Bounds from closed walks for the Hubbard model on a chain with hexagons and five sites per cell at n = 1

Spin-½ electrons move on an infinite one-dimensional lattice with sites A, B, C, D and E in each cell. Each cell's bonds, with the far end's cell offset in brackets, are of four types:
  α: A–B, with t = 1
  β: A–D, C–A(1), with t = 1
  γ: A–E, with t = 1
  δ: B–C, D–B(1), with t = 1.5
Coordination numbers are 4 for A, 3 for B, 2 for C and D, and 1 for E.

  H = −Σ_bonds t T_ij + Σ_sites U d_i,

with T_ij = Σ_σ (c†_iσ c_jσ + h.c.), n_i = n_i↑ + n_i↓ and d_i = n_i↑ n_i↓. Here U = 16. There is n = 1 electron per site, and e is the ground-state energy per site. What do closed walks prove about e and ⟨d⟩?

Bounds are rounded outwards (lower ones down, upper ones up). Gaps come from the printed bounds, as does the percentage after “at least”, which is rounded down.

The Langer–Mattis bound. The lattice is bipartite, so averaging over particle–hole conjugation makes every ⟨n_iσ⟩ = ½. Then b_iσ = (2n_i,−σ − 1)c_iσ has {b, b†} = 1 and ⟨{c, b†}⟩ = 0, so c and b obey Pauli's principle as two orbitals would. Since d = (c†b + b†c)/4 + n_σ/2, H is quadratic in them apart from U/4 per site, and a level ε of the hopping matrix gives the block [[ε, 2], [2, 0]] for each spin. Filling the negative levels gives
  e ≥ 4 − avg √(ε² + 16),
where avg is the mean over that matrix's spectrum. The Fermi sea in a staggered magnetic field ±Δ has ⟨d_i⟩ = ¼ − m_i², m_i being its staggered shift of ⟨n_i↑⟩. With |U|m² ≥ 2Δm − Δ²/|U|,
  e ≤ 4 + Δ²/16 − avg √(ε² + Δ²).

At wave number k the levels solve ε⁵ − 8.5ε³ + (6 cos k)ε² + (9 − 4.5 cos 2k)ε = 0. Let w count the walks of j steps to each site, weighted by the product of their t. Then Σw², averaged over the start, is M_2j = avg ε^2j.
  From A, by j:
    1: 1 on C(−1), B, D, E. Σw² = 4.
    2: 4 on A; 1.5 on B(−1), D(−1), C, B(1). Σw² = 25.
    3: 8.5 on B; 6.25 on C(−1), D; 4 on E; 3 on A(−1), A(1); 2.25 on D(−2), C(1). Σw² = 194.5.
    4: 25 on A; 15.75 on B(−1), D(−1), C, B(1); 3 on C(−2), E(−1), D(1), E(1); 2.25 on A(−2), A(2). Σw² = 1663.375.
    5: 72.25 on B; 48.625 on C(−1), D; 37.5 on A(−1), A(1); 25.875 on D(−2), C(1); 25 on E; 6.75 on B(−2), B(2); 2.25 on C(−3), E(−2), D(2), E(2). Σw² = 14836.75.
  From B, by j:
    1: 1.5 on D(−1), C; 1 on A. Σw² = 5.5.
    2: 5.5 on B; 1.5 on A(−1), A(1); 1 on C(−1), D, E. Σw² = 37.75.
    3: 9.75 on D(−1), C; 8.5 on A; 3 on B(−1), B(1); 1.5 on C(−2), E(−1), D(1), E(1). Σw² = 289.375.
    4: 37.75 on B; 15.75 on A(−1), A(1); 13 on C(−1), D; 8.5 on E; 4.5 on D(−2), C(1); 2.25 on B(−2), B(2). Σw² = 2382.0625.
    5: 72.375 on D(−1), C; 72.25 on A; 42 on B(−1), B(1); 19.125 on C(−2), D(1); 15.75 on E(−1), E(1); 6.75 on A(−2), A(2); 3.375 on D(−3), C(2). Σw² ≈ 20566.
  From C (and likewise D), by j:
    1: 1.5 on B; 1 on A(1). Σw² = 3.25.
    2: 3.25 on C; 2.25 on D(−1); 1.5 on A; 1 on B(1), D(1), E(1). Σw² = 20.875.
    3: 9.75 on B; 6.25 on A(1); 3 on D; 2.25 on A(−1); 1.5 on C(−1), E, C(1), B(2). Σw² = 157.1875.
    4: 20.875 on C; 16.875 on D(−1); 15.75 on A; 13 on B(1); 8.5 on D(1); 6.25 on E(1); 4.5 on B(−1); 3 on A(2); 2.25 on C(−2), E(−1), C(2). Σw² ≈ 1293.3.
  From E, by j:
    1: 1 on A. Σw² = 1.
    2: 1 on C(−1), B, D, E. Σw² = 4.
    3: 4 on A; 1.5 on B(−1), D(−1), C, B(1). Σw² = 25.
    4: 8.5 on B; 6.25 on C(−1), D; 4 on E; 3 on A(−1), A(1); 2.25 on D(−2), C(1). Σw² = 194.5.
    5: 25 on A; 15.75 on B(−1), D(−1), C, B(1); 3 on C(−2), E(−1), D(1), E(1); 2.25 on A(−2), A(2). Σw² = 1663.375.
    6: 72.25 on B; 48.625 on C(−1), D; 37.5 on A(−1), A(1); 25.875 on D(−2), C(1); 25 on E; 6.75 on B(−2), B(2); 2.25 on C(−3), E(−2), D(2), E(2). Σw² = 14836.75.
Carried on to j = 6, this gives M_2 = (4 + 5.5 + 2 × 3.25 + 1)/5 = 3.4, M_4 = (25 + 37.75 + 2 × 20.875 + 4)/5 = 21.7, M_6 = (194.5 + 289.375 + 2 × 157.1875 + 25)/5 = 164.65, M_8 = 1365.325, M_10 ≈ 11902 and M_12 ≈ 106920. Numbers marked ≈ are rounded from exact fractions, which the later steps use.

In x = ε², the square root has negative even derivatives and positive odd ones. So Gauss's quadrature overestimates its mean, and Radau's, with an extra node at x = 0, underestimates it.
  One Gauss node, at M_2: e ≥ 4 − √(3.4 + 16) ≥ −0.4046.
  One Radau node, at M_4/M_2 = 217/34 with weight M_2²/M_4 = 578/1085, and Δ = 7.8: 4 + 3.8025 − (507/1085) × 7.8 − (578/1085)√(217/34 + 60.84) gives e ≤ −0.2100.
More nodes are zeros of the orthogonal polynomials P_(j+1) = εP_j − a_j P_(j−1), with a_j = 3.4, 507/170, 570/221, 1513/494, 161245/87932, ≈2.9979. An equation with ≈ has rounded coefficients, and the nodes solve the exact one. Each sum is of weight × square root, and its bound is certified from unrounded values.
  Gauss, to M_6: 26x² − 233x + 228 = 0 at 1.11802 and 7.84352; 0.66070 × 4.13739 + 0.33930 × 4.88298 ≈ 4.39037, so e ≥ −0.3904.
  Radau, to M_8, Δ = 7.8: 988x² − 11880x + 27977 = 0 at 3.21409 and 8.81020; 0.32257 × 7.80000 + 0.45894 × 8.00338 + 0.21849 × 8.34567 ≈ 8.01256, so e ≤ −0.2100.
  Gauss, to M_10: x³ − 13.858x² + 44.75x − 16.081 ≈ 0 at 0.40981, 4.27974 and 9.16848; 0.44887 × 4.05090 + 0.37575 × 4.50330 + 0.17538 × 5.01682 ≈ 4.39029, so e ≥ −0.3903.
  Radau, to M_12, Δ = 7.8: x³ − 16.856x² + 80.797x − 100.97 ≈ 0 at 1.95362, 5.49265 and 9.40964; 0.27120 × 7.80000 + 0.32968 × 7.92424 + 0.25520 × 8.14449 + 0.14392 × 8.38151 ≈ 8.01256, so e ≤ −0.2100.
Walks of 16, 24 or 32 steps give −0.3903 ≤ e ≤ −0.2100, in <0.1 s. By Radau's rule the lower formula is at most −0.3902.

Anderson's bound instead spreads one cell of H − μN over equivalent terms of an operator h on the sites B0 C0 A1 B1 D1 E1, numbered from 1, and takes its lowest level over all particle numbers. Sites are named by position, so B1 is site B of cell 1. The best weights, at μ = 8, round to
  h = −T_34 − 1.64 T_23 − 0.36 T_35 − T_36 − 3 T_12 + 16 d_3 + 14.64 d_1 + 1.36 d_4 + 32.01 d_2 − 0.01 d_5 + 16 d_6 − 8 n_3 − 7.32 n_1 − 0.68 n_4 − 16.01 n_2 + 0.01 n_5 − 8 n_6.
With 0, 1, 2, … electrons the lowest levels are about 0.00, −17.22, −26.58, −34.44, −41.33, −42.169, −42.166, −42.159, −41.32, −34.43, −26.57, −17.21, 0.00. The proved minimum gives e ≥ [−42.1693 + 8 × 5]/5 ≥ −0.4339. A separate certificate, not shown, has less rounded coefficients, and its own minimum over all particle numbers gives −0.4332.
Below, U varies, and the best bounds' gap is relative to |upper bound|.
U | Langer–Mattis | cluster | upper bound | gap
4 | −0.9531 | −1.1763 | −0.7240 | 32%
8 | −0.6602 | −0.7772 | −0.4064 | 62%
16 | −0.3903 | −0.4332 | −0.2100 | 86%
32 | −0.2075 | −0.2231 | −0.1059 | 96%
64 | −0.1056 | −0.1122 | −0.0530 | 99%
The cluster is better in no row. At large U the two formulas tend to −6.8/|U| and −3.4/|U|.

At U = 16, a matrix-product state of bond dimension 100 improves the upper bound to −0.2700, so at least 33% of the gap between the two 32-step bounds lies on the upper side. Thus −0.3903 ≤ e ≤ −0.2700. The lower bound comes from walks of 32 steps, by a separate certificate that is not shown. Since e is concave in U with slope ⟨d⟩, the chord to U = 32 gives ⟨d⟩ ≥ (−0.2075 + 0.2700)/16 ≥ 0.003, and that to U = 8 gives ⟨d⟩ ≤ (−0.2700 + 0.6602)/8 ≤ 0.049. Uncertified, the lower formula's slope is 0.021, and the best trial state has 0.016.